Weighted cluster bounds for the spinless t–V model on the chain at n = 1/5

Spinless fermions move on an infinite one-dimensional lattice. The bonds are j–(j+1). Each site has two bonds.

  H = Σ_bonds [−t T_ij + V n_i n_j],

with T_ij = c†_i c_j + h.c. and n_i = c†_i c_i. Here t = 1 and V = 0.5. There are n = 1/5 fermions per site, and e is the ground-state energy per site. How well do clusters of 2 to 14 sites bound e from below?

Bounds are rounded outwards (lower ones down, upper ones up), and a tiny safety margin can shift even round values. Unless stated otherwise, gaps and percentages come from the printed numbers.

Single bonds. First write H as a sum of two-site operators h.
  1 per cell: h = −T_12 + 0.5 n_1 n_2. With N = 0 to 2 fermions the lowest levels are 0, −1 and 0.5.
A bond holds N = 2/5 on average, and the cheapest mixture has N = 0 and 1, with weights 3/5 and 2/5, so e ≥ 3/5 × (0) + 2/5 × (−1) = −0.4000.

Upper bounds come from trial states. Uncorrelated sites, filled at random, have energy 0.02. A Hartree–Fock state with about equal densities on all sites gives e ≤ −0.37169. Matrix-product states of bond dimension 16 and 40 give e ≤ −0.37202 and −0.37205. A gap is the distance from a lower bound to −0.37205, relative to the energy 0.02 + 0.37205 = 0.39205 gained over the uncorrelated sites.

Anderson's clusters. Averaging a ground state over the lattice's symmetries keeps its energy and gives equivalent terms equal means. So if a cluster operator h has the same total coefficient, for each type of term, as one cell of H − μ Σ n_i, then e − 0.2μ = ⟨h⟩, which is at least the lowest level λ of h over all sectors of particle number. Each bound has its own best μ, and a cluster's means refer to a mixture of the lowest states of h with the right density. The table gives the lower bound on e when each total is shared equally, and when the shares are optimized.
row | sites | bonds | largest sector | equal weights | optimized | gap | seconds
(a) | 0 1 2 | 2 | 3 | −0.42427 | −0.40001 | 7.1% | <0.1
(b) | 0 1 2 3 | 3 | 6 | −0.43148 | −0.40001 | 7.1% | <0.1
(c) | 0 1 2 3 4 | 4 | 10 | −0.43302 | −0.40001 | 7.1% | <0.1
(d) | 0 1 2 3 4 5 | 5 | 20 | −0.40813 | −0.38629 | 3.6% | <0.1
(e) | 0 1 2 3 4 5 6 | 6 | 35 | −0.39980 | −0.38112 | 2.3% | 0.1
(f) | 0 1 2 3 4 5 6 7 | 7 | 70 | −0.39757 | −0.37928 | 1.8% | 0.1
(g) | 0 1 2 3 4 5 6 7 8 | 8 | 126 | −0.39765 | −0.37879 | 1.7% | 0.2
(h) | 0 1 2 3 4 5 6 7 8 9 | 9 | 252 | −0.39855 | −0.37879 | 1.7% | 0.4
(i) | 0 1 2 3 4 5 6 7 8 9 10 11 | 11 | 924 | −0.38970 | −0.37570 | 0.93% | 0.8
(j) | 0 1 2 3 4 5 6 7 8 9 10 11 12 13 | 13 | 3432 | −0.38853 | −0.37503 | 0.76% | 4
With equal weights (b), (c), (g) and (h) each lose to some smaller cluster. Optimized, (d) with 6 sites beats every equal-weight row.

Number the sites as listed, from 1. Row (d) has bonds 12 23 34 45 56. Its optimized weights, at μ = −1.54, round to
  h = −0.27(T_12 + T_56)/2 − 0.46(T_23 + T_45)/2 − 0.27 T_34 + 0.13(n_1 n_2 + n_5 n_6)/2 + 0.23(n_2 n_3 + n_4 n_5)/2 + 0.14 n_3 n_4 + 0.16(n_1 + n_6)/2 + 0.57(n_2 + n_5)/2 + 0.81(n_3 + n_4)/2.
With 0, 1, 2, … fermions the lowest levels are about 0.00, −0.078, −0.078, 0.04, 0.38, 1.01, 2.04. The proved minimum gives e ≥ −0.07847 − 1.54 × 0.2 = −0.38647. A separate certificate, not shown, has less rounded coefficients, and its own minimum over all particle numbers gives −0.38629.

Row (g) has bonds 12 23 34 45 56 67 78 89. In its certificate, at μ = −1.668, h is the sum over rows of the coefficient times the average of the operators.
operators | equal share | mean at equal shares (uncertified) | optimized coefficient, rounded
T_ij, total −1:
  T_12, T_89 | 1/4 | 0.26 | −0.075
  T_23, T_78 | 1/4 | 0.49 | −0.199
  T_34, T_67 | 1/4 | 0.48 | −0.324
  T_45, T_56 | 1/4 | 0.36 | −0.402
n_i n_j, total 0.5:
  n_1 n_2, n_8 n_9 | 1/4 | 0.00005 | 0.05
  n_2 n_3, n_7 n_8 | 1/4 | 0.001 | 0.106
  n_3 n_4, n_6 n_7 | 1/4 | 0.004 | 0.156
  n_4 n_5, n_5 n_6 | 1/4 | 0.01 | 0.188
n_i, total 1.668:
  n_1, n_9 | 2/9 | 0.08 | 0.062
  n_2, n_8 | 2/9 | 0.22 | 0.228
  n_3, n_7 | 2/9 | 0.28 | 0.437
  n_4, n_6 | 2/9 | 0.23 | 0.606
  n_5 | 1/9 | 0.19 | 0.335
The levels are about 0.000, −0.045, −0.045, −0.023, 0.04, 0.17, 0.41, 0.79, 1.36, 2.17. The proved minimum gives e ≥ −0.04522 − 1.668 × 0.2 = −0.37882. A separate certificate with less rounded coefficients gives −0.37879. Equal weights let ⟨T_23⟩ exceed ⟨T_12⟩ by 0.23, and the optimum brings both to about 0.38.

Reweighting (g) gains 0.01886, or 74% of its gap at equal weights. By the unrounded bounds of separate runs, reweighting only n_i gives 80% of that gain, only T_ij gives 59% and only n_i n_j gives 16%. Reweighting all but n_i gives 69%, all but T_ij gives 87% and all but n_i n_j gives over 99%.

The gap 0.00674 of (g) splits among the terms of H by the difference of their uncertified means:
term | coefficient per site | mean in the bound | in the best trial state | part of the gap
T_ij | −1 | 0.38018 | 0.37389 | 0.0063
n_i n_j | 0.5 | 0.00279 | 0.00367 | 0.0004

Result: −0.37503 ≤ e ≤ −0.37205, a gap of 0.76%. The lower bound comes from row (j), by a separate certificate that is not shown.